Exactly solvable pieces for the spin-5/2 Heisenberg model on the simplex-decorated kagome lattice, J = (1/4, 1/2, 1, 2/3)

Spins 5/2 sit on the infinite kagome lattice with every site replaced by a fully connected group of sites, one for each of its bonds. Its 2D cell has twelve sites (A1 to A12), and A6(−1,1) is A6 shifted by (−1,1) cells. Each cell's 24 bonds form four symmetry classes:
class 1, J₁ = 1/4: A1–A3, A2–A5, A4–A8, A6–A12, A7–A10, A9–A11 (making dimers)
class 2, J₂ = 1/2: A1–A5, A2–A3, A4–A6, A7–A9, A8–A12, A10–A11 (making dimers)
class 3, J₃ = 1: A1–A2, A3–A5, A4–A12, A6–A8, A7–A11, A9–A10 (making dimers)
class 4, J₄ = 2/3: A1–A7, A2–A6(−1,1), A3–A4, A5–A9(0,1), A8–A10, A11–A12(−1,0) (making dimers)
H = Σ J Sᵢ·Sⱼ counts each bond once, with ħ = 1. Bound the ground-state energy per site, e.

Decimal bounds are rounded outwards (lower ones down, upper ones up). Gaps and percentages come from the printed numbers.

Let cₖ be the mean of ⟨S·S⟩ over class k. The classes have 1/2, 1/2, 1/2 and 1/2 bonds per site, so e = (1/8)c₁ + (1/4)c₂ + (1/2)c₃ + (1/3)c₄. An operator inequality on a small piece, averaged over its symmetry copies, constrains c₁, c₂, c₃ and c₄ in any state. Minimizing e under such constraints gives a lower bound. A piece's sites are numbered as listed, and a sum of spins shares its letter with its quantum number.

Single bonds allow −35/4 ≤ c₁, c₂, c₃, c₄ ≤ 25/4, so e ≥ −1015/96, with the optimum c = (−35/4, −35/4, −35/4, −35/4).

Stars.
(a) On the two-arm star {A1, A2, A5}, K = S₂+S₃ and T = S₁+K give S₁·K = (1/2)T(T+1) − (1/2)K(K+1) − 35/8, with minimum −15 at (K, T) = (5, 5/2) (next −25/2 at (4, 3/2), then −23/2 at (5, 7/2)). Its bonds 1–3 (class 2) and 1–2 (class 3) give c₂ + c₃ ≥ −15, which the last optimum's −35/2 violates.
(b) The two-arm star {A1, A2, A7} has the levels of (a). Its bonds 1–2 (class 3) and 1–3 (class 4) give c₃ + c₄ ≥ −15, which the last optimum's −35/2 violates.
(c) On the three-arm star {A1, A2, A3, A5}, K = S₂+S₃+S₄ and T = S₁+K give S₁·K = (1/2)T(T+1) − (1/2)K(K+1) − 35/8, with minimum −85/4 at (K, T) = (15/2, 5) (next −75/4 at (13/2, 4), then −65/4 at (11/2, 3)). Its bonds 1–3 (class 1), 1–4 (class 2) and 1–2 (class 3) give c₁ + c₂ + c₃ ≥ −85/4, which the last optimum's −105/4 violates.
(d) The three-arm star {A1, A2, A5, A7} has the levels of (c). Its bonds 1–3 (class 2), 1–2 (class 3) and 1–4 (class 4) give c₂ + c₃ + c₄ ≥ −85/4, which the last optimum's −105/4 violates.
By (a), (b), (c) and (d), e = (1/24)(c₂ + c₃) + (1/4)(c₃ + c₄) + (1/8)(c₁ + c₂ + c₃) + (1/12)(c₂ + c₃ + c₄) ≥ −5/8 − 15/4 − 85/32 − 85/48 = −845/96, now at c = (−25/4, −25/4, −35/4, −25/4).

Simplices.
(e) On the tetrahedron {A1, A2, A3, A5}, T = S₁+S₂+S₃+S₄ gives S₁·S₂ + S₁·S₃ + S₁·S₄ + S₂·S₃ + S₂·S₄ + S₃·S₄ = (1/2)T(T+1) − 35/2, with minimum −35/2 at T = 0 (next −33/2 at 1, then −29/2 at 2). Its bonds 1–3, 2–4 (class 1), 1–4, 2–3 (class 2) and 1–2, 3–4 (class 3) give 2c₁ + 2c₂ + 2c₃ ≥ −35/2, which the last optimum's −85/2 violates.
By (a), (b), (d) and (e), e = (1/24)(c₂ + c₃) + (1/4)(c₃ + c₄) + (1/12)(c₂ + c₃ + c₄) + (1/16)(2c₁ + 2c₂ + 2c₃) ≥ −5/8 − 15/4 − 85/48 − 35/32 = −695/96, now at c = (25/4, −25/4, −35/4, −25/4).

Complete multipartite pieces gain nothing, as c = (25/4, −25/4, −35/4, −25/4) still satisfies all 3 inequalities kept for these pieces, which aren't listed here.

Pieces with weighted inner bonds gain nothing, as c = (25/4, −25/4, −35/4, −25/4) still satisfies all 139 inequalities kept for these pieces, which aren't listed here.

Trial states give upper bounds.
Point the spins in a plane, with A1 at 0°, A2 at 180°, A3 at 45°, A4 at 240°, A5 at 225°, A6 at 105°, A7 at 165°, A8 at 285°, A9 at 300°, A10 at 120°, A11 at 345°, A12 at 60°, and turn them by 240° and 120° per cell along the two axes. Then c₁ = (25/4)cos 45°, c₂ = (25/4)cos 135°, c₃ = (25/4)cos 180° and c₄ = (25/4)cos 165°, so e ≤ −5.6897.
Put A2, A4, A5, A6, A7 and A10 down and A1, A3, A8, A9, A11 and A12 up, reversing with each step along the first axis. Then 2 of 6, 4 of 6, 6 of 6 and 6 of 6 bonds are antiparallel, so c = (25/12, −25/12, −25/4, −25/4) and e ≤ −175/32 = −5.46875.
On each antiparallel bond of class 3 or 4, with i up and j down, now apply exp(−2iθ SˣᵢSʸⱼ), and write s = sin θ, u = cos θ. These gates commute, and a partner of spin S shortens a site's mean spin by u^(2S). Summing 2S over a site's partners gives m = 10. With g = uᵐ⁻¹, a gated bond's ⟨S·S⟩ is multiplied by gᵢgⱼ + s(gᵢ + gⱼ), and any other's by u^(2S) for each partner that its ends don't share:
  c₁ = (25/12)u²⁰
  c₂ = −(25/12)u²⁰
  c₃ = −(25/4)u¹⁸ − (25/2)su⁹
  c₄ = −(25/4)u¹⁸ − (25/2)su⁹
At s = 0.1, c ≈ (1.8841, −1.8841, −6.9042, −6.9042) and e ≤ −5.9890.
Or isolate the bonds {A1, A2}, {A3, A5}, {A4, A12}, {A6, A8}, {A7, A11} and {A9, A10}, repeated in every cell. Rotation-averaged ground states make all other bonds vanish. So e ≤ (−6 × 35/4)/12 = −35/8 = −4.375.

Each row keeps the pieces above it, except in the last column. Gaps run from the exact fractions above to the −5.9890 of the gated state, relative to its magnitude.
pieces added | inequalities kept for these pieces (the strongest for each left side) | e ≥ | gap | e ≥ from these and single bonds
single bonds | 8 | −10.5730 | 77% | −10.5730
stars | 11 | −8.8021 | 47% | −8.8021
simplices | 1 | −7.2396 | 21% | −8.0730
complete multipartite pieces | 3 | −7.2396 | 21% | −9.6355
pieces with weighted inner bonds | 139 | −7.2396 | 21% | −7.2491
The last column also rests on:
  2c₂ + 2c₃ ≥ −30, from equal weights on the square {A1, A3, A2, A5} (opposite corners first)
  2c₁ + 2c₃ ≥ −30, from equal weights on the square {A1, A5, A2, A3} (opposite corners first)
  c₁ + 2c₂ + 2c₃ + 2c₄ ≥ −145/4, from weights 2 (1–2, 1–3, 1–4) and 1 (3–4) on the tailed triangle {A1, A7, A2, A5}
  −12c₁ − 12c₂ + 10c₃ ≥ −175/2, from weights 5 (1–2, 3–4) and −6 (1–3, 1–4, 2–3, 2–4) on the tetrahedron {A1, A2, A3, A5}
  12c₁ + 12c₂ + 12c₃ + 7c₄ ≥ −595/4, from weights 7 (1–2, 1–3, 1–4, 1–5) and 5 (3–4, 3–5, 4–5) on the 5-site piece {A1, A7, A2, A3, A5}
  for simplices, e = (1/8)(−c₁) + (1/4)c₃ + (1/3)c₄ + (1/8)(2c₁ + 2c₂ + 2c₃) ≥ −25/32 − 35/16 − 35/12 − 35/16 = −775/96
  for complete multipartite pieces, e = (1/8)c₃ + (1/3)c₄ + (1/8)(2c₂ + 2c₃) + (1/16)(2c₁ + 2c₃) ≥ −35/32 − 35/12 − 15/4 − 15/8 = −925/96
  for pieces with weighted inner bonds, e = (1/264)c₄ + (1/8)(c₁ + 2c₂ + 2c₃ + 2c₄) + (1/88)(−12c₁ − 12c₂ + 10c₃) + (1/88)(12c₁ + 12c₂ + 12c₃ + 7c₄) ≥ −35/1056 − 145/32 − 175/176 − 595/352 = −7655/1056
Of the inequalities kept in all rows together, 144 aren't printed above, as no bound in the table needs them.

So −7.2396 ≤ e ≤ −5.9890. The gated state leaves slack 6.2117 in (a), 1.1916 in (b), 5.5575 in (d) and 3.6916 in (e). Multiplied by 1/24, 1/4, 1/12 and 1/16, that is 21%, 24%, 37% and 18% of the gap of 1.2506. With e ≤ −5.9890, single bonds and the lettered inequalities force c₁ ≥ −5.422; c₂ ≤ 3.755; c₃ ≤ −2.359; c₄ ≤ −2.498.

Varying J₄ alone also uses:
  c₁ + 2c₂ + 2c₃ + 2c₄ ≥ −145/4, as above
The bound is then a broken line:
J₄ | optimal c | e ≥
0 to 1 | (25/4, −25/4, −35/4, −25/4) | −165/32 − (25/8)J₄
1 to 2 | (25/6, −125/24, −25/4, −35/4) | −125/32 − (35/8)J₄